Raising a lower bound one operator at a time: one N–O σ bond and three lone pairs of methoxyamine with its O–N bond stretched to 2.15 Å

Methoxyamine (CH₅NO, SMILES CON), with its O–N bond stretched from 1.43 to 2.15 Å. We keep 8 electrons in 5 localized RHF/6-31G* orbitals, and freeze the other 18. Filled in the mean field: 1 = sp(O), 2 = sp(N), 3 = p(O), 4 = σ(O–N). Empty: 5 = σ*(O–N).

Let a_p and b_p remove an up and a down electron from orbital p, and E_pq = a_p†a_q + b_p†b_q. Then H = Σ h_pq E_pq + ½ Σ (pq|rs) (E_pq E_rs − δ_qr E_ps) is defined by these rounded integrals, with h_pq = h_qp and (pq|rs) = (qp|rs) = (rs|pq). Any others are set to zero. That can drop small repulsion integrals, apart from their mean field, which we add to h. With that and the rounding, this H is only a model of the active space. Energies are in millihartree.
h11 = −4568, h22 = −3027, h33 = −4056, h44 = −3666, h55 = −3464, h12 = 3, h14 = −141, h15 = −99, h24 = −121, h25 = 156, h45 = −557
(11|11) = 884, (11|22) = 227, (11|33) = 733, (11|44) = 516, (11|55) = 480, (22|22) = 767, (22|33) = 232, (22|44) = 394, (22|55) = 486, (33|33) = 776, (33|44) = 502, (33|55) = 463, (44|44) = 515, (44|55) = 512, (55|55) = 558
(13|13) = 119, (14|14) = 60, (15|15) = 55, (24|24) = 26, (25|25) = 45, (34|34) = 22, (35|35) = 19, (45|45) = 212
(11|12) = 2, (11|14) = −13, (11|15) = −8, (11|24) = 6, (11|25) = −25, (11|45) = 230, (22|12) = −4, (22|14) = 16, (22|15) = 26, (22|24) = 4, (22|25) = −3, (22|45) = −174, (33|14) = 3, (33|15) = 4, (33|24) = 9, (33|25) = −25, (33|45) = 216, (44|14) = 30, (44|15) = 28, (44|24) = 20, (44|25) = −29, (44|45) = 57, (55|14) = 20, (55|15) = 26, (55|24) = 13, (55|25) = −22, (55|45) = −9
(12|14) = −3, (12|15) = −3, (12|25) = 2, (12|45) = 2, (13|34) = 9, (13|35) = 8, (14|15) = 56, (14|24) = 4, (14|25) = −3, (15|24) = 3, (15|25) = −2, (15|45) = −5, (24|25) = −33, (24|45) = −3, (25|45) = −5, (34|35) = 20

E₀ is the lowest energy of this finite-basis H for N↑ = 4 up and N↓ = 4 down electrons. Write u_p = a_p†a_p and d_p = b_p†b_p for the occupations. ⟨H⟩ is linear in the moments, the expectation values of normal-ordered products, which make up the reduced density matrices (RDMs). As H is real, we can take the state to be real, so that a product and its adjoint have the same moment. We also average every state over exchanging up and down, so that ⟨d1⟩ = ⟨u1⟩ and so on. Minimizing ⟨H⟩ over all values of the moments that meet a chosen set of necessary conditions is a semidefinite program, and gives a lower bound (the variational 2-RDM method, or bootstrap).

The N-representability conditions that we impose are:
- Sum rules: ⟨(N↑ − 4)X⟩ = ⟨(N↓ − 4)X⟩ = 0, where X is 1, a_p†a_q or b_p†b_q.
- Box bounds: a product of occupations has a moment between 0 and 1, and any other moment is within ±0.5.
- ⟨A†A⟩ ≥ 0 for each single operator A that is a product of one or two creators or annihilators.
- The square O†O has ⟨O†O⟩ ≥ 0 for every real combination O of the operators in a chosen basis, so that their moment matrix ⟨A†B⟩ is positive semidefinite. It has a block for each way of changing N↑ and N↓, up to exchanging them: a†a (with b†b and 1), a†b, aa, ba, a†a†, a†b†, a and a†. Complete blocks give the P (pair), Q (hole pair) and G (particle–hole) conditions. With only two holes, Q alone would already be exact.

This H is small enough to diagonalize, so we do that first. To make a trial state, we take the main kets of the exact lowest state, and optimize and round their amplitudes. This trial state, which we don't normalize, gives an upper bound. In its kets, pq creates the singlet pair a_p†b_q† + a_q†b_p†, and pp creates a_p†b_p†.
ψ = 100|11 22 33 44⟩ − 40|11 22 33 55⟩ − 7|11 24 33 55⟩ − 5|11 22 33 45⟩ − 4|11 33 44 55⟩ − 4|14 22 33 55⟩ − 3|11 25 33 44⟩ + 2|15 22 33 44⟩ − 2|22 33 44 55⟩
Its energy is U ≈ −17818.295, and its correlation energy, counted from its first ket, is 88. The orbitals hold 2.00, 1.99, 2.00, 1.71 and 0.30 electrons. By the gap we mean U minus the lower bound, and by a gain or loss a rise or fall of the lower bound. We also solve with complete blocks beforehand, and use that bound and E₀ to judge our progress and decide when to stop.

We start from 35 operators, and add 25 by a quick search that, after each solve, takes the candidate with the highest estimated gain per operator. That gives this basis:
Complete blocks: aa, ba
Block a†a: a1†a3, a1†a4, a1†a5, a3†a1, b1†b3, b4†b3, b5†b3
Block a†a†: a2†a4†, a2†a5†
Block a†b†: all but a1†b2†, a1†b3†, a2†b3†, a3†b1†, a3†b2†, a4†b2†, a4†b3†, a5†b2† and a5†b3†
The bound is then −17975.2.

At each step we look for single operators or small groups that would rule out the current minimizer, and shortlist them, mainly by cheap estimates that use ψ. We try each candidate by solving again, and keep the one that raises the bound most per operator. Those that we show or work through are picked afterwards: the winner, and a sample that favours large gains and violations. Choices are made before rounding, and ties or very near ties are broken arbitrarily. Gains, losses and computed bounds follow from the rounded gaps, so a very small gain or loss shows as zero. Moments, matrix entries, weights and other diagnostics are each rounded from unrounded values, so they can disagree in the last digits, or show as zero when small. Numbers are computed in floating point unless they are called proved. Proved bounds are rounded outwards, and the windows between them come from the printed numbers, as do percentages. By the minimizer we mean the optimal moments, taken near their analytic centre if they aren't unique.

The dual solution is a certificate: it writes ⟨H⟩ as the bound plus nonnegative terms, such as weighted squares. A term's slack is its value in ψ, so the slacks add up to the gap and show where the bound, or ψ, falls short. In a tight certificate, an operator's square can therefore have a large weight only if the operator nearly annihilates ψ. A certificate's split into squares isn't unique, so squares that we quote in different places can come from different splits. If a square averages to −v at the minimizer, forcing it up to zero should raise the bound by about kv²/2, where k is its stiffness. A new operator often gains more than that, since it allows other squares too. One extra solve gives the stiffness of every square: 1/k = gᵀ(∇²Φ)⁻¹g, where g is the gradient of that average with respect to the independent moments, and Φ = −μ Σ log det is the interior-point solver's barrier, summed over the blocks and scalar inequalities, at the central path's point with μ = gap/200. These estimates can be a poor guide, so we leave them out at steps where box bounds account for much of the gap.

Step 1. The gap is 156.9. We try 31 candidates, and show 11.
Terms with most slack, taking at most one from each block: the square of b5a2 + b2a5 − 0.82 b4a2 − 0.82 b2a4 + … with weight 38 has 67; the square of a4a2 + 0.97 a5a1 − 0.8 a4a1 + 0.72 a5a4 + … with weight 10 has 19.
(a) The minimizer has ⟨a2†b4†b2a4⟩ = −0.42 (0.00 in ψ; coefficient 52 in ⟨H⟩, counting every term with this moment), ⟨u2⟩ = 0.95, ⟨u4⟩ = 0.85 and ⟨u2d4⟩ = 0.80. For O = a2†b4† + a4†b2†,
⟨O†O⟩ = 2[1 − ⟨u2⟩ − ⟨u4⟩ + ⟨u2d4⟩] + 2⟨a2†b4†b2a4⟩ = 0.00 − 0.84 = −0.84, against 0.017 in ψ.
Adding a4†b2† would give the enlarged matrix the lowest eigenvalue −0.61, whose eigenvector's square has stiffness 120, which suggests a gain of 22. It gains 41.4.
(b) The minimizer has ⟨u2a1†a4⟩ = 0.45 (0.02 in ψ; coefficient 64 in ⟨H⟩), ⟨u1⟩ = 0.99, ⟨u1u2⟩ = 0.94, ⟨u2u4⟩ = 0.80 and ⟨a1†a4⟩ = 0.16. For O = a1†a2† + a2†a4†,
⟨O†O⟩ = [1 − ⟨u1⟩ − ⟨u2⟩ + ⟨u1u2⟩] + [1 − ⟨u2⟩ − ⟨u4⟩ + ⟨u2u4⟩] + 2[⟨a1†a4⟩ − ⟨u2a1†a4⟩] = 0.00 + 0.00 − 0.58 = −0.58, against 0 in ψ.
Adding a1†a2† would give eigenvalue −0.35 and stiffness 240, so we expect 15. It gains 6.5.
(c) The minimizer has ⟨a2†a4⟩ = 0.22 (0.02 in ψ; coefficient −484 in ⟨H⟩) and ⟨a1†a2⟩ = 0.07 (0.00 in ψ; coefficient 12 in ⟨H⟩). For O = a1† + a2† + a4†,
⟨O†O⟩ = [1 − ⟨u1⟩] + [1 − ⟨u2⟩] + [1 − ⟨u4⟩] − 2⟨a1†a2⟩ − 2⟨a1†a4⟩ − 2⟨a2†a4⟩ = 0.01 + 0.05 + 0.15 − 0.14 − 0.32 − 0.44 = −0.69, against 0.075 in ψ.
Adding a1†, a2† and a4† would give eigenvalue −0.22 and stiffness 700, so we expect 17. They gain 13.1.
Gains from other candidates: a1†a2, a4†a2 and b4†b2 → 17.9; a2†a4 → 2.7; a2†a4, b2†b1 and b2†b4 → 15.8; a2†a5 → 3.2; b2†b3 → 4.1; a2†b4 and a4†b4 → 10.7; a4†b3† → 25.3; a5†b2† → 26.2.
We keep a4†b2†, which puts a pair into sp(N) and σ(O–N). To see why a4†b2† and a5†b5† go together, note that a4†b2†|11 24 33 55⟩ = −a5†b5†|11 22 33 44⟩. These kets have amplitudes −7 and 100 in ψ, so they cancel in a4†b2† − 0.07 a5†b5†. Its square averages to 0 in ψ, against 0.0041 for a4†b2† alone. The new certificate has a4†b2† in the square of a4†b2† − 0.68 a2†b5† + 0.39 a5†b4† + 0.28 a2†b4† + …, with weight 92, and its cross terms with a4†b2† supply −125 of the coefficient −132 of ⟨a2†b4†b2a5⟩ in ⟨H⟩.

Step 2. The gap is 115.5. We try 29 candidates, and show 11.
(a) The minimizer has ⟨u3a1†a2⟩ = 0.5 (0.00 in ψ; coefficient 0 in ⟨H⟩), ⟨u3⟩ = 0.82 (1.00 in ψ), ⟨u1u3⟩ = 0.81 and ⟨u2u3⟩ = 0.73. For O = b1†b3 + 0.9 b2†b3,
⟨O†O⟩ = [⟨u3⟩ − ⟨u1u3⟩] + 0.81[⟨u3⟩ − ⟨u2u3⟩] − 1.8⟨u3a1†a2⟩ = 0.01 + 0.07 − 0.90 = −0.82, against 0.010 in ψ.
Adding b2†b3 would give eigenvalue −0.63 and stiffness 53, so we expect 11. It gains 8.7.
(b) The minimizer has ⟨a1†a4⟩ = 0.20 (0.02 in ψ; coefficient −564 in ⟨H⟩), ⟨u1d3⟩ = 0.81 (1.00 in ψ), ⟨u3d4⟩ = 0.71 (0.86 in ψ), ⟨u1⟩ = 0.99, ⟨u4⟩ = 0.85 and ⟨d3a1†a4⟩ = 0.02. For O = a3†b1† + 0.9 a3†b4†,
⟨O†O⟩ = [1 − ⟨u1⟩ − ⟨u3⟩ + ⟨u1d3⟩] + 0.81[1 − ⟨u3⟩ − ⟨u4⟩ + ⟨u3d4⟩] + 1.8[⟨d3a1†a4⟩ − ⟨a1†a4⟩] = 0.00 + 0.03 − 0.32 = −0.29, against 0 in ψ.
Adding a3†b1† would give eigenvalue −0.16 and stiffness 1000, so we expect 13. It gains 23.6.
Gains from other candidates: a2†a3 → 3.4; a4†a2 → 8.7; u4 → 7.1; a2†b4 and a4†b4 → 11.5; a1†a2† → 9.0; a1†a5† → 5.5; a4†a5† → 11.0; a3†b2† → 15.8; a4†b3† → 21.5.
We keep a3†b1†, which puts a pair into sp(O) and p(O). Since a3†b1† puts an electron into the nearly full p(O), it nearly annihilates ψ, and its square averages to about 0 there. The new certificate has a3†b1† in the square of a3†b1† + 0.06 a3†b4† − 0.06 a3†b5†, with weight 1235, and its cross terms with a3†b1† supply −147 of the coefficient −564 of ⟨a1†a4⟩ in ⟨H⟩.

Step 3. The gap is 91.9. We try 31 candidates, and show 10.
Terms with most slack: the square of b4a3 + b3a4 + 0.95 b5a3 + 0.95 b3a5 + … with weight 21 has 40; the square of a5a4 + 0.82 a5a1 − 0.63 a4a1 + 0.57 a4a2 + … with weight 21 has 17.
The minimizer has ⟨d4a2†a4⟩ = 0.19 (0.00 in ψ; coefficient 80 in ⟨H⟩), ⟨u4⟩ = 0.85, ⟨u2d4⟩ = 0.85 and ⟨u4d4⟩ = 0.80. For O = a2†b4 + 0.9 a4†b4,
⟨O†O⟩ = [⟨u4⟩ − ⟨u2d4⟩] + 0.81[⟨u4⟩ − ⟨u4d4⟩] − 1.8⟨d4a2†a4⟩ = 0.00 + 0.04 − 0.34 = −0.30, against 0.006 in ψ.
Adding a2†b4 and a4†b4 would give eigenvalue −0.17 and stiffness 930, so we expect 13. They gain 7.9.
Other candidates:
add | lowest eigenvector of the enlarged matrix | eigenvalue −v | eigenvector's square in ψ | k | kv²/2 | gain
a2†a4 | 0.7 a2†a4 − 0.6 a1†a5 + 0.4 a1†a4 | −0.58 | 0.005 | 21 | 3.5 | 2.7
a5†a3 | 0.8 a1†a3 + 0.4 b4†b3 + 0.3 b1†b3 + 0.2 a5†a3 + … | −0.026 | 0.078 | 920 | 0.3 | 1.1
a1†a4† | 0.7 a1†a4† + 0.6 a2†a5† − 0.4 a2†a4† | −0.57 | 0 | 21 | 3.4 | 2.5
a4†a5† | 0.7 a4†a5† + 0.7 a2†a5† − 0.2 a2†a4† | −0.46 | 0 | 210 | 22 | 8.5
a1†b2† | 0.7 a1†b2† − 0.7 a2†b1† + 0.08 a2†b5† + … | −0.50 | <0.001 | 5.1 | 0.6 | 0.2
a1†b3† | 0.7 a1†b3† + 0.6 a3†b4† + 0.3 a3†b5† − 0.07 a3†b1† | −0.032 | 0 | 550 | 0.3 | 0.5
a3†b2† | 0.7 a3†b2† + 0.6 a3†b4† + 0.3 a3†b5† + 0.09 a3†b1† | −0.23 | 0 | 1000 | 26 | 10.7
a4†b3† | 0.7 a4†b3† + 0.7 a3†b4† + 0.3 a3†b5† + 0.04 a3†b1† | −0.50 | 0 | 150 | 19 | 21.8
a5†b3† | 0.7 a3†b4† + 0.6 a5†b3† + 0.4 a3†b5† + 0.06 a3†b1† | −0.14 | 0 | 520 | 5.1 | 17.3
We keep a4†b3†, which puts a pair into p(O) and σ(O–N). Since a4†b3† puts an electron into the nearly full p(O), it nearly annihilates ψ, and its square averages to about 0 there. The new certificate has a4†b3† in the square of a4†b3† + 0.78 a3†b5† + 0.51 a3†b4† + 0.13 a3†b1†, with weight 41, and its cross terms with a4†b3† supply 42 of the coefficient 44 of ⟨a3†b4†b3a4⟩ in ⟨H⟩.

Step 4. The gap is 70.1. We try 31 candidates, and show 6.
The minimizer has ⟨u2a1†a5⟩ = 0.33 (0.01 in ψ; coefficient 96 in ⟨H⟩) and ⟨u5⟩ = 0.45 (0.15 in ψ). For A = a1†a2† and B = a2†a5†,
⟨A†A⟩ = 1 − ⟨u1⟩ − ⟨u2⟩ + ⟨u1u2⟩ = 0
⟨A†B⟩ = ⟨a1†a5⟩ − ⟨u2a1†a5⟩ = −0.34, ⟨B†B⟩ = 1 − ⟨u2⟩ − ⟨u5⟩ + ⟨u2u5⟩ = 0
So O = A + B has ⟨O†O⟩ = −0.68, against 0 in ψ.
Adding a1†a2† would give eigenvalue −0.34 and stiffness 99, so we expect 5.7. It gains 5.2.
Other candidates:
add | eigenvector | −v | in ψ | k | kv²/2 | gain
a2†a4 | 0.7 a2†a4 − 0.6 a1†a5 + 0.4 a1†a4 | −0.58 | 0.005 | 19 | 3.2 | 2.3
a4†a2 | 0.8 a1†a5 + 0.7 a4†a2 + … | −0.43 | 0.063 | 410 | 38 | 9.5
a4†a5† | 0.7 a4†a5† + 0.7 a2†a5† − 0.2 a2†a4† | −0.52 | 0 | 240 | 32 | 11.5
a3†b2† | 0.7 a3†b2† + 0.6 a3†b4† + 0.3 a3†b5† + 0.08 a3†b1† + … | −0.25 | 0 | 1100 | 34 | 18.5
a5†b3† | 0.6 a5†b3† + 0.6 a3†b5† + 0.4 a3†b4† + 0.4 a4†b3† + … | −0.27 | 0 | 1500 | 55 | 17.5
We keep a3†b2†, which puts a pair into sp(N) and p(O). The new certificate has a3†b2† in the square of a3†b2† + 0.22 a3†b4† + 0.22 a3†b5† + 0.03 a3†b1†, with weight 245, and its cross terms with a3†b2† supply −109 of the coefficient −484 of ⟨a2†a4⟩ in ⟨H⟩.

Step 5. The gap is 51.6. We try 31 candidates, and show 11.
Terms with most slack: the square of a5a4 + 0.94 a5a1 + 0.57 a4a2 − 0.52 a4a1 + … with weight 18 has 14; the square of b5a2 + b2a5 + 0.7 b5a5 − 0.5 b5a4 + … with weight 45 has 11; the square of a4†b4† + 0.59 a5†b5† + 0.52 a1†b1† − 0.3 a4†b1† + … with weight 268 has 5.
(a) The minimizer has ⟨u4a1†a2⟩ = 0.5 (0.00 in ψ; coefficient −16 in ⟨H⟩), ⟨u4⟩ = 0.81, ⟨u1u4⟩ = 0.81 and ⟨u2u4⟩ = 0.81. For O = a1†a4 + a2†a4,
⟨O†O⟩ = [⟨u4⟩ − ⟨u1u4⟩] + [⟨u4⟩ − ⟨u2u4⟩] − 2⟨u4a1†a2⟩ = 0.00 + 0.00 − 1.00 = −1.00, against 0.01 in ψ.
Adding a2†a4 would give eigenvalue −0.62 and stiffness 60, so we expect 12. It gains 5.2.
(b) The minimizer has ⟨a2†b5†b2a5⟩ = −0.31 (0.00 in ψ; coefficient 90 in ⟨H⟩), ⟨u2⟩ = 1.00, ⟨u5⟩ = 0.32, ⟨u2d2⟩ = 0.99 and ⟨u5d5⟩ = 0.22. For O = a2†b2 − 0.9 a5†b5,
⟨O†O⟩ = [⟨u2⟩ − ⟨u2d2⟩] + 0.81[⟨u5⟩ − ⟨u5d5⟩] + 1.8⟨a2†b5†b2a5⟩ = 0.01 + 0.08 − 0.56 = −0.47, against 0.009 in ψ.
Adding a2†b2 and a5†b5 would give eigenvalue −0.26 and stiffness 840, so we expect 28. They gain 14.2.
(c) The minimizer has ⟨u2d5⟩ = 0.32. For O = a2†b5† + a5†b2†,
⟨O†O⟩ = 2[1 − ⟨u2⟩ − ⟨u5⟩ + ⟨u2d5⟩] + 2⟨a2†b5†b2a5⟩ = 0.00 − 0.62 = −0.62, against 0.003 in ψ.
Adding a5†b2† would give eigenvalue −0.32 and stiffness 540, so we expect 28. It gains 17.6.
Gains from other candidates: u2 → 2.5; a3†a2 → 1.1; u4 → 1.1; a5†a3 → 0.9; b2†b5 and b4†b1 → 4.8; a1†a4† → 5.3; a4†a5† → 2.5; a5†b3† → 11.6.
We keep a5†b2†, which puts a pair into sp(N) and σ*(O–N). The new certificate has a5†b2† in the square of a5†b2† − 0.66 a4†b2† + 0.23 a5†b4† + 0.18 a2†b5† + …, with weight 246, and its cross terms with a5†b2† supply all of the coefficient 90 of ⟨a2†b5†b2a5⟩ in ⟨H⟩.

Step 6. The gap is 34.0. We try 29 candidates, and show 9.
Slack in each block or other part of the certificate, leaving out any that rounds to zero: box bounds 6.7, a†a 3.7, aa 14.8, ba 5.9, a†b† 2.9.
The off-diagonal moments that lower the minimizer's energy most, relative to ψ, are ⟨u3a2†a5⟩ = 0.20 (−0.03 in ψ; coefficient −100 in ⟨H⟩), ⟨a2†a5⟩ = −0.052 (−0.027 in ψ; coefficient 624 in ⟨H⟩), ⟨u1a2†a4⟩ = −0.32 (0.02 in ψ; coefficient 36 in ⟨H⟩) and ⟨a2†a4⟩ = 0.044 (0.025 in ψ; coefficient −484 in ⟨H⟩).
The minimizer has ⟨u4a1†a2⟩ = 0.5 (0.00 in ψ; coefficient −16 in ⟨H⟩), ⟨u4⟩ = 0.82, ⟨u1u4⟩ = 0.82 and ⟨u2u4⟩ = 0.81. For O = a1†a4 + a2†a4,
⟨O†O⟩ = [⟨u4⟩ − ⟨u1u4⟩] + [⟨u4⟩ − ⟨u2u4⟩] − 2⟨u4a1†a2⟩ = 0.00 + 0.01 − 1.00 = −0.99, against 0.01 in ψ.
Adding a2†a4 would give eigenvalue −0.50 and stiffness 180, so we expect 23. It gains 6.5.
Other candidates:
add | eigenvector | −v | in ψ | k | kv²/2 | gain
a2†a3 | 0.7 a1†a3 − 0.7 a2†a3 + 0.07 b5†b3 + … | −0.49 | 0.006 | 160 | 19 | 6.8
a2†a5 | 0.7 a1†a4 − 0.7 a2†a5 + 0.09 a1†a5 | −0.21 | 0.004 | 94 | 2.1 | 2.0
a3†a2 | 0.7 a3†a1 − 0.7 a3†a2 | −0.49 | <0.001 | 130 | 16 | 6.4
a3†a5 | 0.7 a3†a1 + 0.7 a3†a5 + … | −0.051 | <0.0001 | 540 | 0.7 | 1.0
b2†b3 | 0.7 b2†b3 − 0.5 b1†b3 + 0.4 b4†b3 + 0.07 b5†b3 + … | −0.64 | 0.027 | 36 | 7.4 | 6.6
a1†a4† | 0.7 a1†a4† − 0.7 a2†a4† − 0.1 a2†a5† | −0.52 | 0 | 190 | 26 | 6.7
a1†a5† | 0.7 a1†a5† + 0.7 a2†a4† + 0.05 a2†a5† | −0.22 | 0 | 95 | 2.3 | 1.9
a5†b3† | 0.7 a5†b3† + 0.6 a3†b5† + 0.2 a3†b1† − 0.2 a3†b2† + … | −0.21 | 0 | 520 | 11 | 7.8
We keep a5†b3†, which puts a pair into p(O) and σ*(O–N). The new certificate has a5†b3† in the square of a4†b3† + 0.58 a5†b3† + 0.09 a3†b4† + 0.08 a3†b5† + …, with weight 389, and its cross terms with a5†b3† supply all of the coefficient 38 of ⟨a3†b5†b3a5⟩ in ⟨H⟩.

Step 7. The gap is 26.20. We try 30 candidates, and show 11.
(a) The minimizer has ⟨u4a1†a2⟩ = 0.5 (0.00 in ψ; coefficient −16 in ⟨H⟩), ⟨u1⟩ = 0.99, ⟨u2⟩ = 0.99, ⟨u4⟩ = 0.84, ⟨u1u4⟩ = 0.84, ⟨u2u4⟩ = 0.83 and ⟨a1†a2⟩ = −0.01. For O = a1†a4† − a2†a4†,
⟨O†O⟩ = [1 − ⟨u1⟩ − ⟨u4⟩ + ⟨u1u4⟩] + [1 − ⟨u2⟩ − ⟨u4⟩ + ⟨u2u4⟩] − 2[⟨u4a1†a2⟩ − ⟨a1†a2⟩] = 0.01 + 0.00 − 1.02 = −1.01, against 0 in ψ.
Adding a1†a4† gains 6.93.
(b) The minimizer has ⟨a1†a5†a4a2⟩ = −0.21 (0.00 in ψ; coefficient 20 in ⟨H⟩), ⟨u5⟩ = 0.18 and ⟨u2u5⟩ = 0.16. For O = a1†a4 − a2†a5,
⟨O†O⟩ = [⟨u4⟩ − ⟨u1u4⟩] + [⟨u5⟩ − ⟨u2u5⟩] + 2⟨a1†a5†a4a2⟩ = 0.00 + 0.02 − 0.42 = −0.40, against 0.008 in ψ.
Adding a2†a5 gains 2.01.
Gains from other candidates: a1†a2 → 1.56; a2†a3 → 6.67; a2†a4 → 6.71; a3†a2 → 6.70; a4†a2 → 1.37; b2†b3 → 6.69; a1†b1 and a2†b2 → 0.00; a1†a3†, a2†a3† and a3†a5† → 10.21; a4†a5† → 0.91.
We keep a1†a4†, which puts a pair into sp(O) and σ(O–N).

Step 8. The gap is 19.27. We try 31 candidates, and show 11.
Terms with most slack: the square of a5a1 + 0.96 a5a4 + 0.37 a4a2 + 0.2 a5a2 + … with weight 25 has 9.8; the square of b1†b3 + 0.17 a1†a3 − 0.16 a3†a1 + 0.08 b5†b3 + … with weight 694 has 2.8.
(a) The minimizer has ⟨a1†a5†a4a2⟩ = −0.30 (0.00 in ψ; coefficient 20 in ⟨H⟩), ⟨u4⟩ = 0.84, ⟨u5⟩ = 0.18, ⟨u1u4⟩ = 0.84 and ⟨u2u5⟩ = 0.17. For O = b1†b4 − b2†b5,
⟨O†O⟩ = [⟨u4⟩ − ⟨u1u4⟩] + [⟨u5⟩ − ⟨u2u5⟩] + 2⟨a1†a5†a4a2⟩ = 0.00 + 0.01 − 0.60 = −0.59, against 0.008 in ψ.
Adding b1†b4 and b2†b5 would give eigenvalue −0.28 and stiffness 110, so we expect 4.3. They gain 3.10, and separately they gain 0.07 and 0.01.
(b) The minimizer has ⟨u1⟩ = 0.99, ⟨u2⟩ = 0.98, ⟨u1u5⟩ = 0.17 and ⟨u2u4⟩ = 0.83. For O = a1†a5† + a2†a4†,
⟨O†O⟩ = [1 − ⟨u1⟩ − ⟨u5⟩ + ⟨u1u5⟩] + [1 − ⟨u2⟩ − ⟨u4⟩ + ⟨u2u4⟩] + 2⟨a1†a5†a4a2⟩ = 0.00 + 0.01 − 0.60 = −0.59, against 0 in ψ.
Adding a1†a5† would give eigenvalue −0.30 and stiffness 110, so we expect 5.0. It gains 3.59.
(c) The minimizer has ⟨a1†b2†b1a2⟩ = 0.036 (0.00 in ψ; coefficient 0 in ⟨H⟩), ⟨u1d2⟩ = 0.979 (0.992 in ψ), ⟨u1⟩ = 0.993 and ⟨u2⟩ = 0.985. For O = a1†b2† − a2†b1†,
⟨O†O⟩ = 2[1 − ⟨u1⟩ − ⟨u2⟩ + ⟨u1d2⟩] − 2⟨a1†b2†b1a2⟩ = 0.002 − 0.072 = −0.070, against 0 in ψ.
Adding a1†b2† would give eigenvalue −0.035 and stiffness 1.0, so we expect less than 0.01. It gains 0.00.
Gains from other candidates: a1†a2 → 1.32; a2†a3 → 0.04; a2†a5 → 2.86; a4†a2 → 2.11; d1, b2†b4 and d3 → 0.53; b2†b3 → 0.17; a1†b1 and a2†b2 → 0.00; a1†a2† → 2.59.
We keep a1†a5†, which puts a pair into sp(O) and σ*(O–N). The new certificate has a1†a5† in the square of a1†a5† − 0.06 a1†a4† + 0.012 a2†a4†, with weight 723, and its cross terms with a1†a5† supply 17 of the coefficient 20 of ⟨a1†a5†a4a2⟩ in ⟨H⟩.

Step 9. The gap is 15.68. We try 26 candidates, and show 8.
(a) The minimizer has ⟨u1a2†a5⟩ = −0.40 (−0.03 in ψ; coefficient −88 in ⟨H⟩), ⟨u1⟩ = 0.99, ⟨u2⟩ = 0.98, ⟨u5⟩ = 0.18, ⟨u1u2⟩ = 0.98, ⟨u1u5⟩ = 0.17 and ⟨a2†a5⟩ = −0.05. For O = a1†a2† + a1†a5†,
⟨O†O⟩ = [1 − ⟨u1⟩ − ⟨u2⟩ + ⟨u1u2⟩] + [1 − ⟨u1⟩ − ⟨u5⟩ + ⟨u1u5⟩] + 2[⟨u1a2†a5⟩ − ⟨a2†a5⟩] = 0.01 + 0.00 − 0.70 = −0.69, against 0 in ψ.
Adding a1†a2† would give eigenvalue −0.41 and stiffness 80, so we expect 6.7. It gains 7.40.
(b) The minimizer has ⟨a1†a2†a5a4⟩ = 0.14 (0.00 in ψ; coefficient −24 in ⟨H⟩) and ⟨u2u4⟩ = 0.83. For O = a1†a5 + 0.6 a4†a2,
⟨O†O⟩ = [⟨u5⟩ − ⟨u1u5⟩] + 0.36[⟨u2⟩ − ⟨u2u4⟩] − 1.2⟨a1†a2†a5a4⟩ = 0.010 + 0.054 − 0.168 = −0.104, against 0.053 in ψ.
Adding a4†a2 would give eigenvalue −0.076 and stiffness 570, so we expect 1.6. It gains 2.30.
Gains from other candidates: u1, a2†a4 and u3 → 2.60; u1, a2†a5 and u3 → 6.66; a1†a2 → 5.31; a1†b1 and a2†b2 → 0.00; a4†a5† → 6.19; a1†b2† → 0.00.
We keep a1†a2†, which puts a pair into sp(O) and sp(N).

Step 10. The gap is 8.28. We try 21 candidates, and show 9.
Slack by part: a†a 1.6, aa 5.1, a†b† 1.6.
(a) The minimizer has ⟨u3a1†a5⟩ = 0.050 (0.01 in ψ; coefficient −16 in ⟨H⟩), ⟨a1†a5⟩ = −0.020 (0.015 in ψ; coefficient −396 in ⟨H⟩), ⟨u1⟩ = 1.00, ⟨u5⟩ = 0.16, ⟨u1u3⟩ = 1.00 and ⟨u3u5⟩ = 0.16. For O = b3†b1 + b3†b5,
⟨O†O⟩ = [⟨u1⟩ − ⟨u1u3⟩] + [⟨u5⟩ − ⟨u3u5⟩] + 2[⟨a1†a5⟩ − ⟨u3a1†a5⟩] = 0.000 + 0.000 − 0.140 = −0.140, against 0 in ψ.
Adding b3†b1 and b3†b5 would give eigenvalue −0.070 and stiffness 1300, so we expect 3.2. They gain 3.50, and separately they gain 0.03 and 0.00.
(b) For O = a3†a1 + a3†a5,
⟨O†O⟩ = [⟨u1⟩ − ⟨u1u3⟩] + [⟨u5⟩ − ⟨u3u5⟩] + 2[⟨a1†a5⟩ − ⟨u3a1†a5⟩] = 0.000 + 0.000 − 0.140 = −0.140, against 0 in ψ.
Adding a3†a5 would give eigenvalue −0.070 and stiffness 1300, so we expect 3.2. It gains 3.51.
Gains from other candidates: u3, a4†a2 and u4 → 5.02; u3 and u4 → 3.23; a3†a4 → 0.11; u4 → 0.23; a5†a4 → 0.24; b2†b3 → 2.32; a4†a5† → 7.89.
We keep a4†a5†, which puts a pair into σ(O–N) and σ*(O–N). The new certificate has a4†a5† in the square of a4†a5† − 0.06 a1†a4† + …, with weight 972, and its cross terms with a4†a5† supply −115 of the coefficient −396 of ⟨a1†a5⟩ in ⟨H⟩.

With 10 operators added, the bound is −17818.680 and the gap is 0.385. We stop here, because little is left to gain in this way.

To judge what completing one block would gain, we can add up kv²/2 over the negative eigenvectors that it would have at the last minimizer:
block | lowest eigenvalue | Σ kv²/2 | gain
a†a | −0.0021 | <0.001 | 0.171
a†b | −0.0024 | <0.001 | 0.171
a†a† | 0 | 0 | 0.000
a†b† | −0.0022 | 0.006 | 0.171
Completing every block, which gives all of P, Q and G, would leave a gap of 0.214. Adding the T1 and T2 conditions as well, ⟨O†O + OO†⟩ ≥ 0 for every cubic O, would leave 0.214.

To see which of the first 9 choices still matter, we take each out of the final basis in turn:
operators | gain when added | loss if removed now
a4†b2† | 41.4 | 25.02
a3†b1† | 23.6 | 4.24
a4†b3† | 21.8 | 22.05
a3†b2† | 18.5 | 4.83
a5†b2† | 17.6 | 11.86
a5†b3† | 7.8 | 7.17
a1†a4† | 6.93 | 14.21
a1†a5† | 3.59 | 7.53
a1†a2† | 7.40 | 9.10

Call an orbital full if it holds over 1.5 electrons in ψ, empty if under 0.5, and otherwise half-full. This is what the bound loses when a whole class of operators is taken out of the basis, leaving aside the constant and any linear operators:
takes electrons from | puts them into | operators | loss
full | full | 5 | 118.8
empty | full | 1 | 0.000
full | empty | 1 | 0.115
full, full | – | 22 | 0.000
empty, full | – | 12 | 0.000
empty, empty | – | 1 | 0.000
– | full, full | 16 | 1940
– | empty, full | 11 | 1754
– | empty, empty | 1 | 126.5

A cheaper search takes the candidate with the highest score per operator at each step, without trying the others. Let −v be the lowest eigenvalue that the candidate's block would have at the minimizer, and s the average in ψ of that eigenvector's square. From the same start, each score picks up to 10 operators, and stops sooner if it finds no candidate that fits. These are its picks, and the gap after each:
By the violation v: a4†b2† → 115.5; b2†b3 → 106.8; a4†b3† → 82.8; a1†b2† → 81.7; a4†a2 → 73.4; a1†a2 → 53.7; a1†a5† → 42.4; a1†a4† → 39.4; a5†b3† → 27.50; a5†b2† → 14.87.
By the relative violation v/(v + s): a1†a2† → 150.4; a1†a4† → 144.4; a1†a5† → 131.3; a4†a5† → 108.9; a1†b3† → 106.6; a2†b3† → 106.5; b3†b2 → 106.4; a3†a2 → 106.4; a3†b1† → 103.8; a3†b2† → 99.5.
By their product v²/(v + s): a4†b2† → 115.5; b2†b3 → 106.8; a4†b3† → 82.8; a1†b2† → 81.7; a1†a5† → 78.9; a1†a2† → 59.9; a4†a5† → 41.9; a1†a4† → 25.04; a5†b3† → 16.09; a5†b2† → 5.92.
The search above left 0.385 after 10 operators.

The sum-of-squares certificate for the conditions that we chose, rounded to rational numbers and verified in exact arithmetic, proves E₀ ≥ −17818.680. These are some of its main squares:
weight | operator | slack
1349 | a1†b1† + 0.27 a3†b3† + 0.04 a4†b4† + 0.04 a4†b5† + … | 0.089
894 | a2†b2† + 0.05 a5†b5† + 0.04 a2†b4† + 0.04 a4†b2† + … | 0.003
777 | a1†b4† + 0.31 a1†b5† + 0.08 a4†b1† + 0.08 a4†b4† + … | 0.003
771 | a4†b1† + 0.3 a5†b1† + 0.07 a4†b4† + 0.05 a1†b5† + … | 0.003
565 | a4†b4† + 0.37 a5†b5† + 0.11 a4†b5† + 0.11 a5†b4† + … | 0.012
324 | b1†b3 − 0.75 a3†a1 + 0.37 a1†a3 + 0.12 b4†b3 + … | 0.195
Note that a2†b2†|11 33 44 55⟩ = a5†b5†|11 22 33 44⟩. These kets have amplitudes −4 and 100 in ψ, so they cancel in a2†b2† + 0.04 a5†b5†. Its square averages to 0 in ψ, against 0.0014 for a2†b2† alone.

With the trial state, we have proved −17818.680 ≤ E₀ ≤ −17818.295, a window of 0.385, or 0.44% of ψ's correlation energy. Our earlier diagonalization gave E₀ ≈ −17818.509, so the lower bound is off by 0.171 and the upper by 0.214.